Two-dimensional LiH³⁺ at a bond length of 0.15: a lower bound from the local energy, built term by term

An electron moves in the xz plane around two fixed nuclei on the z axis: A, of charge 3, at z = −0.075, and B, of charge 1, at z = 0.075. Its distances are a from A and b from B. E is the ground-state energy. In atomic units, without the constant Coulomb energy between A and B,
  H = −∇²/2 + V, with V = −3/a − 1/b.
A large variational calculation gives E ≈ −25.3952 (computed), and the continuum starts at 0. The task is to prove a lower bound without a basis set.

The configurations are |a − b| ≤ 0.15 ≤ a + b. Let c = (a² + b² − 0.0225)/(2ab), the cosine of the angle between the directions to A and B. The lowest state is unique and has no nodes, so it is a function of a and b. With Δ = ∇²,
  |∇a|² = 1, |∇b|² = 1, ∇a·∇b = c, Δa = 1/a, Δb = 1/b.

The local energy of φ = exp(−S) is
  W = Hφ/φ = V + ΔS/2 − |∇S|²/2.
For any state ψ of this form, integration by parts gives ⟨ψ|H − W|ψ⟩ = ∫|∇ψ − ψ∇φ/φ|²/2 ≥ 0, so E ≥ inf W (Barta's inequality). Here S must be finite inside the region. It may have cusps, but no kink across a line, which would add a delta function to W. W is concave in the coefficients of S, so optimizing them is a convex problem with one constraint for each configuration, and only a few constraints are active. Adding a multiple of f to S changes W at the rate Δf/2 − ∇S·∇f. It can raise the best bound by at most its coefficient times the sum of these rates, weighted by the active constraints' Lagrange multipliers. Limits are for ε → 0⁺. Where W diverges, the constraint is that its leading coefficient is not negative, and the rates are those of that coefficient. The rates use the printed coefficients. Multipliers and optimized values are only computed. The multipliers add up to 1, apart from those where W diverges, and negligible ones are left out. “Proved” means that W ≥ the bound, with its denominators cleared, was verified rigorously for all configurations by Bernstein subdivision. Proved bounds are rounded down, and the gaps and their percentages come from the bounds and E as printed.

Start with S = αa + βb, for which
  W = (α − 6)/(2a) + (β − 2)/(2b) − α²/2 − β²/2 − αβc.
With β = 2 and α = 6, E ≥ −32 is proved, which leaves a gap of 6.6 to the computed E.
At the optimum, the active constraints are:
  (1) a = 0.2, b = 0.35 (on the axis, on the side of A): W = −α²/2 − αβ − β²/2 + 5α/2 + 10β/7 − 125/7, multiplier 1
  (2) a = 0.15 + ε, b = ε (at B): εW → β/2 − 1, multiplier 13
  (3) a = ε, b = 0.15 + ε (at A): εW → α/2 − 3, multiplier 11
Constraint (1) lies on a = b − 0.15, where
  W = (β − 2)/(2b) − (α + β)²/2 + 10(α − 6)/(20b − 3).

Each new term comes from a scan of simple ones, with constants sized from the variational wave function. Every candidate in turn is added, with all the coefficients roughly optimized, and one is picked by how much of the gap it closes, with a penalty for a long Δf. The other candidates shown are sampled afterwards, favouring those that gain, but leaving out any that beat it or nearly tie. Pairs of the candidates shown are tried too, though some may be skipped. A pair is kept only if it looks clearly better than those tried that include the term picked and have no tiny coefficient. The search also tries dropping a term that it added earlier, or changing any constant in it. These tries are reported only when they are adopted.

Round 1. About 60 candidates are tried for a term γf, including these:
  f = 1/(a² + b²), Δf = −8/(a² + b²)² + 8a²/(a² + b²)³ + 8b²/(a² + b²)³ + 16abc/(a² + b²)³.
  f = (a − b)⁵, Δf = 5(a − b)⁴/a − 5(a − b)⁴/b + 40(1 − c)(a − b)³.
  f = ln(0.65 − a + b), Δf = −1/(a(0.65 − a + b)) + 1/(b(0.65 − a + b)) + 2(c − 1)/(0.65 − a + b)².
  f = (a − b)⁶, Δf = 6(a − b)⁵/a − 6(a − b)⁵/b + 60(1 − c)(a − b)⁴.
One more from the sample is left out, because its weighted sum of rates is unreliable.
With all the coefficients optimized again:
  f | rates at (1), (2), (3) | weighted sum | best γ | bound
  1/(a² + b²) | 460, 0, 0 | 460 | no gain (meaning under about 1% of what is left to gain)
  (a − b)⁵ | 0.00271, −0.00127, 0.00127 | 0.00017 | no gain
  ln(0.65 − a + b) | −1.3, 1, −0.63 | 4.8 | 1.8 | −26.0
  (a − b)⁶ | −0.00049, −0.00023, −0.00023 | −0.0060 | −820 | −29.3
Keep ln(0.65 − a + b), so that S = αa + βb + γ ln(0.65 − a + b).
With γ = 1.8, β = −1.45 and α = 8.32, E ≥ −25.99 is proved, which leaves a gap of 0.59.
At the optimum, the active constraints are:
  (1) a = 0.059, b = 0.181 (on the side of A): multiplier 0.59
  (2) a = 0.164, b = 0.075 (on the side of B): multiplier 0.41

Round 2. About 55 candidates are tried for a term δf, including these:
  f = ln(0.1 + a + b), Δf = 1/(a(0.1 + a + b)) + 1/(b(0.1 + a + b)) − 2(1 + c)/(0.1 + a + b)².
  f = ln(0.3 + a² + b²), Δf = 249/(3 + 10a² + 10b²)².
  f = 1/(a + b), Δf = −1/(a(a + b)²) − 1/(b(a + b)²) + 4(1 + c)/(a + b)³.
  f = (a − b)⁵.
  f = (a − b)³, Δf = −3a²/b + 21a + 3b²/a − 21b − 12ac + 12bc.
  f = ln(a + b), Δf = 9/(400ab(a + b)²).
With all the coefficients optimized again:
  f | rates at (1), (2) | weighted sum | best δ | bound
  ln(0.1 + a + b) | −14, −12 | −13 | −0.037 | −25.51
  ln(0.3 + a² + b²) | 3.6, 3.8 | 3.7 | 0.12 | −25.58
  1/(a + b) | 240, 210 | 230 | 0.0017 | −25.67
  (a − b)⁵ | −0.0086, 0.0066 | −0.0024 | no gain
  (a − b)³ | −0.087, 0.18 | 0.022 | no gain
  ln(a + b) | −29, −24 | −27 | −0.017 | −25.57
Keep ln(0.1 + a + b), so that S = αa + βb + γ ln(0.65 − a + b) + δ ln(0.1 + a + b).
With δ = −0.037, γ = 1.73, β = −1.237 and α = 8.315, E ≥ −25.51 is proved, which leaves a gap of 0.11.
At the optimum, the active constraints are:
  (1) a = 0.105, b = 0.227 (on the side of A): multiplier 0.66
  (2) a = 0.212, b = 0.124 (on the side of B): multiplier 0.17
  (3) a = 0.12, b = 0.03 (between A and B, on the side of B): multiplier 0.11
  (4) a = 0.014, b = 0.136 (between A and B, on the side of A): multiplier 0.06
Constraint (3) lies on a = 0.075 + 0.5ℓ, b = 0.075 − 0.5ℓ for some ℓ, where
  W = −400γ/((13 − 20ℓ)(3 + 20ℓ)) + 400γ/((13 − 20ℓ)(3 − 20ℓ)) − 800γ/(13 − 20ℓ)² + 20(α + 4δ − 6)/(3 + 20ℓ) + 20(β + 4δ − 2)/(3 − 20ℓ) − (α − β − 40γ/(13 − 20ℓ))²/2.

Round 3. About 55 candidates are tried for a term ηf, including these:
  f = ln(0.03 + a² + b²), Δf = 3300/(3 + 100a² + 100b²)².
  f = (a − b)³.
  f = ln(0.05 + b), Δf = 1/(b(0.05 + b)) − 1/(0.05 + b)².
  f = b²/(0.05 + b²), Δf = −80(20b² − 1)/(1 + 20b²)³.
  f = ln(0.03 + (a − b)²), Δf = 2(a − b)/(a(0.03 + (a − b)²)) − 2(a − b)/(b(0.03 + (a − b)²)) + 4(1 − c)/(0.03 + (a − b)²) + 8(a − b)²(c − 1)/(0.03 + (a − b)²)².
  f = (a − b)⁴, Δf = 4(a − b)³/a − 4(a − b)³/b + 24(1 − c)(a − b)².
With all the coefficients optimized again:
  f | rates at (1), (2), (3), (4) | weighted sum | best η | bound
  ln(0.03 + a² + b²) | −25, −25, 67, 95 | −7.7 | −0.0063 | −25.474
  (a − b)³ | −0.039, 0.087, 0.61, −0.49 | 0.027 | no gain
  ln(0.05 + b) | −20, −25, 170, 33 | 3.2 | no gain
  b²/(0.05 + b²) | −13, −3.5, 41, 25 | −3.2 | no gain
  ln(0.03 + (a − b)²) | −7.1, −3.5, −31, −89 | −14 | −0.0040 | −25.456
  (a − b)⁴ | 0.016, 0.019, 0.14, 0.20 | 0.041 | 0.67 | −25.486
Keep ln(0.03 + (a − b)²), so that S = αa + βb + γ ln(0.65 − a + b) + δ ln(0.1 + a + b) + η ln(0.03 + (a − b)²).
With η = −0.004, δ = −0.038, γ = 1.633, β = −1.0956 and α = 8.171, E ≥ −25.459 is proved, which leaves a gap of 0.064.
At the optimum, the active constraints are:
  (1) a = 0.16, b = 0.173 (on the side of A): multiplier 0.772
  (2) a = 0.215, b = 0.118 (on the side of B): multiplier 0.14
  (3) a = 0.124, b = 0.026 (between A and B, on the side of B): multiplier 0.07
  (4) a = 0.002, b = 0.148 (between A and B, on the side of A): multiplier 0.01
  (5) a = 0.1, b = 0.25 (on the axis, on the side of A): multiplier 0.008

Round 4. About 55 candidates are tried for a term ζf, including these:
  f = ln(0.1 + ab), Δf = −(9 − 800a² − 800b²)/(40ab(1 + 10ab)²).
  f = ln(a + b).
  f = ab, Δf = a/b + b/a + 2c. It makes ε²W → −2ζ² at a = 1/ε + 0.15, b = 1/ε, so ζ = 0.
  f = (a − b)⁵.
  f = (a − b)⁴.
  f = (a − b)³.
  f = 1/(a + b).
The rates are left out, because not all their weighted sums are reliable.
With all the coefficients optimized again:
  f | best ζ | bound
  ln(0.1 + ab) | 0.031 | −25.445
  ln(a + b) | 0.0086 | −25.429
  (a − b)⁵ | 2.1 | −25.449
  (a − b)⁴ | −0.44 | −25.453
  (a − b)³ | 0.086 | −25.448
  1/(a + b) | −0.00037 | −25.431
Keep ln(a + b), so that S = αa + βb + γ ln(0.65 − a + b) + δ ln(0.1 + a + b) + η ln(0.03 + (a − b)²) + ζ ln(a + b).
With ζ = 0.009, η = −0.004, δ = −0.0564, γ = 1.63, β = −1.0754 and α = 8.1812, E ≥ −25.43 is proved, which leaves a gap of 0.035.
At the optimum, the active constraints are:
  (1) a = 0.253, b = 0.156 (on the side of B): multiplier 0.49
  (2) a = 0.079, b = 0.092 (on the side of A): multiplier 0.2
  (3) a = 0.13, b = 0.28 (on the axis, on the side of A): multiplier 0.16
  (4) a = 0.013, b = 0.159 (on the side of A): multiplier 0.08
  (5) a = 0.134, b = 0.037 (on the side of B): multiplier 0.07

Round 5. About 50 candidates are tried for a term κf, including these:
  f = ln(0.05 + a), Δf = 1/(a(0.05 + a)) − 1/(0.05 + a)².
  f = (a − b)², Δf = 8 − 2a/b − 2b/a − 4c.
  f = ln(0.2 − a + b), Δf = −1/(a(0.2 − a + b)) + 1/(b(0.2 − a + b)) + 2(c − 1)/(0.2 − a + b)².
  f = b²/(0.05 + b²).
  f = ln(0.01 + (a − b)²), Δf = 2(a − b)/(a(0.01 + (a − b)²)) − 2(a − b)/(b(0.01 + (a − b)²)) + 4(1 − c)/(0.01 + (a − b)²) + 8(a − b)²(c − 1)/(0.01 + (a − b)²)².
  f = ab/(1 + a + b), Δf = a/(b(1 + a + b)) + b/(a(1 + a + b)) + 2c/(1 + a + b) − a(3 + 2c)/(1 + a + b)² − b(3 + 2c)/(1 + a + b)² + 4ab(1 + c)/(1 + a + b)³.
With all the coefficients optimized again:
  f | rates at (1), (2), (3), (4), (5) | weighted sum | best κ | bound
  ln(0.05 + a) | −21, −19, −33, 380, −19 | 9.7 | no gain
  (a − b)² | −0.014, 3.2, −0.62, −9.3, −0.11 | −0.22 | −0.097 | −25.420
  ln(0.2 − a + b) | 1.6, −6.7, −5.9, −100, 13 | −8.6 | −0.0026 | −25.409
  b²/(0.05 + b²) | −10.9, 25.5, −13.1, −8.45, 35.7 | −0.51 | no gain
  ln(0.01 + (a − b)²) | −17, 310, −19, −320, −140 | 15 | 0.00065 | −25.424
  ab/(1 + a + b) | −0.62, 0.040, −0.59, 4.7, 1.1 | 0.063 | 0.23 | −25.421
Keep ln(0.2 − a + b), so that S = αa + βb + γ ln(0.65 − a + b) + δ ln(0.1 + a + b) + η ln(0.03 + (a − b)²) + ζ ln(a + b) + κ ln(0.2 − a + b).
With κ = −0.0026, ζ = 0.009, η = −0.00365, δ = −0.0565, γ = 1.6466, β = −1.0951 and α = 8.1978, E ≥ −25.4094 is proved, which leaves a gap of 0.014.
At the optimum, the active constraints are:
  (1) a = 0.14, b = 0.27 (on the side of A): multiplier 0.436
  (2) a = 0.28, b = 0.13 (on the axis, on the side of B): multiplier 0.19
  (3) a = 0.075, b = 0.097 (on the side of A): multiplier 0.18
  (4) a = 0.021, b = 0.151 (on the side of A): multiplier 0.12
  (5) a = 0.14, b = 0.032 (on the side of B): multiplier 0.07
  (6) a = 0.2, b = 0.22 (on the side of A): multiplier 0.004
Constraint (2) lies on a = 0.15 + b, where
  W = (7β + 14γ − 40η + 140κ − 14)/(14b) + δ/(2b(0.25 + 2b)) + 10δ/((0.25 + 2b)(3 + 20b)) − 2δ/(0.25 + 2b)² + 10(7α − 14γ + 40η − 140κ − 42)/(7(3 + 20b)) + 10ζ/((3 + 20b)(0.15 + 2b)) + ζ/(2b(0.15 + 2b)) − 2ζ/(0.15 + 2b)² − (α + β + 2δ/(0.25 + 2b) + 2ζ/(0.15 + 2b))²/2.

Round 6. About 50 candidates are tried for a term νf, including these:
  f = (a − b)⁶.
  f = (a − b)³.
  f = b/(0.05 + a), Δf = 1/(b(0.05 + a)) − b/(a(0.05 + a)²) − 2c/(0.05 + a)² + 2b/(0.05 + a)³.
  f = ln(0.05 + b).
With all the coefficients optimized again:
  f | rates at (1), (2), (3), (4), (5), (6) | weighted sum | best ν | bound
  (a − b)⁶ | 0.00034, −0.00094, 0.000011, 0.0040, 0.0035, 0.0000012 | 0.00070 | 4.2 | −25.4068
  (a − b)³ | 0.010, −0.14, −0.21, 0.12, 0.22, −0.031 | −0.030 | −0.021 | −25.4089
  b/(0.05 + a) | 14, −8.8, 130, −110, 90, 3.6 | 21 | no gain
  ln(0.05 + b) | −19, −33, 23, −3.5, 110, −19 | −3.2 | no gain
Keep (a − b)⁶, so that S = αa + βb + γ ln(0.65 − a + b) + δ ln(0.1 + a + b) + η ln(0.03 + (a − b)²) + ζ ln(a + b) + κ ln(0.2 − a + b) + ν(a − b)⁶.
With ν = 4, κ = −0.00286, ζ = 0.009, η = −0.003, δ = −0.0566, γ = 1.667, β = −1.1247 and α = 8.2276, E ≥ −25.4074 is proved, which leaves a gap of 0.012.

In all, S = 8.2276a − 1.1247b + 1.667 ln(0.65 − a + b) − 0.0566 ln(0.1 + a + b) − 0.003 ln(0.03 + (a − b)²) + 0.009 ln(a + b) − 0.00286 ln(0.2 − a + b) + 4(a − b)⁶
gives E ≥ −25.4074. The gap is 0.18% of the first one, and 0.048% of the binding energy. Optimized, all the terms give −25.4068, and leaving out one that was added earlier would give:
  without ln(0.65 − a + b): −25.81
  without ln(0.1 + a + b): −25.502
  without ln(0.03 + (a − b)²): −25.425
  without ln(a + b): −25.434
  without ln(0.2 − a + b): −25.428